Forces and potentials from energy bounds for ¹Σg⁺ and ³Σu⁺ in two electrons on four charges 1/3 (line, R = 5 bohr)

Two electrons move in the continuum around fixed point charges: X(1), X(2), X(3) and X(4) lie on a line in that order, with spacing R, where R = 5. In atomic units Ĥ = h₁ + h₂ + 1/r₁₂, with h = −∇²/2 − (1/3)/r_X(1) − (1/3)/r_X(2) − (1/3)/r_X(3) − (1/3)/r_X(4). Energies omit the Coulomb energy among the centres, 3·(1/9)/5 + 2·(1/9)/10 + (1/9)/15 ≈ 0.096. The point group is D∞h, of whose rotations about the z axis only multiples of 45° are used to sort the states. In each of the sectors ¹Σg⁺ (totally symmetric) and ³Σu⁺ (transforming like z), the levels are E₀ ≤ E₁ ≤ …, with each multiplet counted once. What does an enclosure of E₀ prove about the exact state?

Bounds are rounded outwards (lower ones and ρ down, upper ones up), and the factor 2λ + 2c − s is rounded up. Relative widths come from the printed numbers.

Certified lower bounds on the levels of h include −0.2295 (1σg), −0.1900 (1σu), −0.1452 (2σg) and −0.1032 (2σu). Their sums bound the levels of Ĥ, as the repulsion is positive. Bazley's projection, 1/r₁₂ ≥ (Q r₁₂ Q)⁻¹ with Q spanned by the pairs of 33 orbitals, restores part of it:

sector | some low configurations without repulsion | Bazley's E₀ ≥ | Bazley's E₁ ≥
¹Σg⁺ | (1σg)² −0.4590, (1σu)² −0.3800, 1σg 2σg −0.3747 | −0.3133 | −0.2735
³Σu⁺ | 1σg 1σu −0.4195, 1σu 2σg −0.3352, 1σg 2σu −0.3327 | −0.3105 | −0.2735

A normalized ψ of K correlated Gaussians has λ = ⟨Ĥ⟩ and r = (Ĥ − λ)ψ. Even with half its kinetic energy, h is certified to stay above −0.3. So with T the electrons' kinetic energy and any s > 0, Ĥ + c ≥ (T + s)/2 for c = 0.6 + s/2. Given ρ ≤ E₁ and μ ≥ ⟨r|(Ĥ + c)⁻¹|r⟩, the weighted Temple inequality bounds λ − E₀ by ε = μ(ρ + c)/(ρ − λ). Where Bazley's bound on E₀ is closer, ε is the distance to that. The part χ of ψ orthogonal to the exact state lies above ρ and has ⟨χ|Ĥ − E₀|χ⟩ ≤ ε, so ‖χ‖² ≤ b = ε/(ρ − λ) and ⟨χ|T|χ⟩ ≤ τ = 2ε + (2λ + 2c − s)b. By hydrogen's inequality ⟨χ|1/r|χ⟩ ≤ ‖χ‖‖∇χ‖, its 1/r₁₂ is at most √(bτ), and its Σ1/r over both electrons twice that. For an operator A ≥ 0, √⟨A⟩ obeys the triangle inequality, so the exact mean lies between the two values (√⟨ψ|A|ψ⟩ ± √⟨χ|A|χ⟩)², once the larger is divided by 1 − b. Each step is rounded outwards, with μ covering the rounding of λ, and each ± has one more unit in its last digit for the rounding of the root before it.

¹Σg⁺ has ρ = −0.274, s = 0.1 and c = 0.65. Some smaller bases give:

K | λ | μ | ε | b | τ | √(T in ψ) ± √τ | exact T
32 | −0.31282 | 0.000117 | 0.00048 | 0.0124 | 0.00816 | 0.3792 ± 0.0905 | [0.08, 0.23]
64 | −0.312867 | 1.42×10⁻⁵ | 0.000138 | 0.00356 | 0.00235 | 0.3793 ± 0.0486 | [0.109, 0.184]
128 | −0.3128716 | 1.27×10⁻⁶ | 0.0000123 | 0.000317 | 0.000209 | 0.3793 ± 0.0146 | [0.133, 0.156]

At K = 256 (41 s), λ = −0.31287206 and μ = 1.29×10⁻⁷. Rounding up, ε = 0.00000125, b = 0.00000125/0.03887206 = 3.22×10⁻⁵, τ = 2·0.00000125 + 0.58·3.22×10⁻⁵ = 2.12×10⁻⁵ and √(bτ) = 2.62×10⁻⁵.

A | mean in ψ | its root ± √(bound in χ) | exact mean | relative width
T | 0.143868 | 0.37930 ± 0.00462 | [0.1403, 0.1474] | 4.9%
1/r₁₂ | 0.100377 | 0.31682 ± 0.00513 | [0.0971, 0.1037] | 6.6%
Σ1/r_X(1) | 0.391102 | 0.62538 ± 0.00725 | [0.382, 0.401] | 4.9%
Σ1/r_X(2) | 0.444573 | 0.66676 ± 0.00725 | [0.434, 0.455] | 4.7%

³Σu⁺ has ρ = −0.274, s = 0.1 and c = 0.65. Some smaller bases give:

K | λ | μ | ε | b | τ | √(T in ψ) ± √τ | exact T
32 | −0.310106 | 7.91×10⁻⁵ | 0.000394 | 0.0110 | 0.00717 | 0.3915 ± 0.0848 | [0.09, 0.23]
64 | −0.3101343 | 9.16×10⁻⁶ | 0.0000954 | 0.00265 | 0.00173 | 0.3915 ± 0.0417 | [0.122, 0.189]
128 | −0.31013715 | 8.44×10⁻⁷ | 0.00000879 | 0.000244 | 0.000160 | 0.3915 ± 0.0128 | [0.143, 0.164]

At K = 256 (45 s), λ = −0.31013739 and μ = 1.10×10⁻⁷. Rounding up, ε = 0.00000115, b = 0.00000115/0.03613739 = 3.19×10⁻⁵, τ = 2·0.00000115 + 0.58·3.19×10⁻⁵ = 2.09×10⁻⁵ and √(bτ) = 2.59×10⁻⁵.

A | mean in ψ | its root ± √(bound in χ) | exact mean | relative width
T | 0.153300 | 0.39154 ± 0.00459 | [0.1497, 0.1570] | 4.8%
1/r₁₂ | 0.093639 | 0.30600 ± 0.00510 | [0.0905, 0.0968] | 6.7%
Σ1/r_X(1) | 0.403342 | 0.63509 ± 0.00721 | [0.394, 0.413] | 4.7%
Σ1/r_X(2) | 0.432273 | 0.65747 ± 0.00721 | [0.422, 0.442] | 4.6%

The total energy E is E₀ ∈ [λ − ε, λ] plus the centres' own [0.0962, 0.0963]. The virial theorem gives the force on a uniform stretch, −R dE/dR = E + ⟨T⟩:

state | E | E + ⟨T⟩ | dE/dR | the frame tends to
¹Σg⁺ | [−0.2167, −0.2165] | [−0.0764, −0.0691] | [0.0138, 0.0153] | shrink
³Σu⁺ | [−0.2140, −0.2138] | [−0.0643, −0.0568] | [0.0113, 0.0129] | shrink

The exact means are ordered (with overlapping ones in braces) as follows.
T: ¹Σg⁺ < ³Σu⁺
1/r₁₂: ³Σu⁺ < ¹Σg⁺
Σ1/r_X(1): {¹Σg⁺, ³Σu⁺}
Σ1/r_X(2): {³Σu⁺, ¹Σg⁺}